The mean square radius and mean inverse square radius of a quark pair in the Cornell potential, for l = 2

One particle moves in the 3D continuum with H = −½∇² + V, where V = −1/(2r) + r. Its lowest state with angular momentum l = 2 is ψ, with energy E₀. Enclose the mean square radius ⟨r²⟩ and the mean inverse square radius ⟨1/r²⟩, using trial functions that are r² exp(−κr) times a polynomial of n terms. Bounds are rounded outwards. Widths are taken from the printed bounds; other table entries, intermediate steps and diagnostics use unrounded values.

The bound τ is rounded up, except where it multiplies another number. The table's energies E and the margin after “within” are rounded up too.

As r is convex in 1/r, it lies above its tangent at r = 5/2, 5 − 25/(4r). So V ≥ 5 − 27/(4r), and the second l = 2 level is at least β = 5 − (27/4)²/32 = 1831/512 ≈ 3.576.

Take the radial trial function φ = (1 + 10r)g, with g = r² exp(−2r). Averages over the density g²r² are [rᵏ] = (k + 6)!/(720×4ᵏ). Hφ = hg, with h = −49/(2r) + 73 − 19r + 10r². The squared norm is 1 + 35 + 350 = 386, while [(1 + 10r)h] = −49/3 − 172 + 4977/4 − 630 + 1575/2 = 14561/12 ≈ 1213.42 and [h²] = 4802/15 − 7154/3 + 6260 − 5712 + 12747/2 − 5985/2 + 7875/4 = 229993/60 ≈ 3833.22. So E ≈ 3.1436, which before rounding leaves the variance σ² ≈ 0.048603. By Temple and Eckart, φ's angle to ψ has tan θ ≤ τ = σ/(β − E) = 0.22046/0.43261 ≈ 0.510.

A small angle alone does not bound an unbounded A. But expanding ⟨ψ|A|φ⟩ about either state shows that their means differ by at most τ(Δ + Δ_ψ), where Δ and Δ_ψ are the standard deviations of A in φ and ψ. For A = r², φ has ⟨A⟩ = 8519/1544 ≈ 5.517 and ⟨A²⟩ = 277515/6176, so Δ = 3.807. The gap limits ψ's spread: Aψ's excited part has the energy ½⟨A′²⟩, so Δ_ψ² ≤ ⟨A′²⟩/(2(β − E)) = 4.623⟨r²⟩. The unknown X = ⟨r²⟩ then obeys X ≤ 7.457 + 1.096√X, so X ≤ 11.11. From below, A ≥ 0 is enough (Weinhold): ⟨A⟩ ≥ ⟨ψ|A|φ⟩²/5.517 ≥ (5.517 − 0.5096×3.807)²/(5.517(1 + τ²)) ≈ 1.841.

For A = 1/r², Hardy's inequality for l = 2 gives A ≤ 8T/25. For l = 2, the kinetic energy T obeys T/2 − 1/(2r) ≥ −1/36, so T ≤ 2(H + 1/36). The error δ = φ − ψ cos θ has ‖δ‖² ≤ τ²/(1 + τ²) = 0.2062 and, by Temple, ⟨δ|H − E₀|δ⟩ = E − E₀ ≤ σ²/(β − E) = 0.1124. So ⟨δ|T|δ⟩ ≤ 2(0.112 + 0.206×3.171) ≈ 1.54. In φ, ⟨A⟩ = 854/2895 ≈ 0.2950, and since √⟨A⟩ is a norm, cos θ √⟨A⟩ in ψ is within 0.701 of 0.5431. That gives [0.00, 1.95].

Each row takes the round κ with the least τ, in a range set by a numerical estimate of ⟨r⟩, with round coefficients up to n = 2 and Ritz vectors beyond, all evaluated in exact rationals. The times leave out the search:
n | κ | ms | E | σ | τ | ⟨r²⟩ in φ | in ψ | ⟨1/r²⟩ in φ | in ψ
1 | 3/2 | 0.3 | 3.20834 | 0.494 | 1.35 | 6.222 | [0.0, 29.9] | 0.3000 | [0.00, 9.86]
2 | 2 | 0.6 | 3.14357 | 0.220 | 0.510 | 5.517 | [1.8, 11.2] | 0.2950 | [0.00, 1.95]
3 | 5/2 | 1 | 3.12604 | 0.110 | 0.246 | 5.230 | [3.53, 7.45] | 0.2895 | [0.030, 0.861]
4 | 2 | 2 | 3.12451 | 0.0881 | 0.195 | 5.167 | [3.87, 6.85] | 0.2897 | [0.060, 0.715]
6 | 7/2 | 2 | 3.12269 | 0.0137 | 0.0303 | 5.106 | [4.92, 5.35] | 0.2901 | [0.242, 0.342]
8 | 10/3 | 4 | 3.12265 | 0.00247 | 0.00545 | 5.102 | [5.069, 5.145] | 0.2901 | [0.281, 0.300]
12 | 10/3 | 7 | 3.12264 | 2.73×10⁻⁵ | 6.03×10⁻⁵ | 5.10202 | [5.10166, 5.10249] | 0.29008 | [0.28997, 0.29018]

The last intervals are 0.016% and 0.072% of their middles wide. Finite differences (uncertified) give ⟨r²⟩ = 5.102 and ⟨1/r²⟩ = 0.2901, and the rest of the spectrum from 4.26, so β keeps 40% of the gap. The worked φ's true tan θ is 0.10, against 0.51. For ⟨r²⟩, the true Δ_ψ is 2.99, against the last row's bound of 4.75.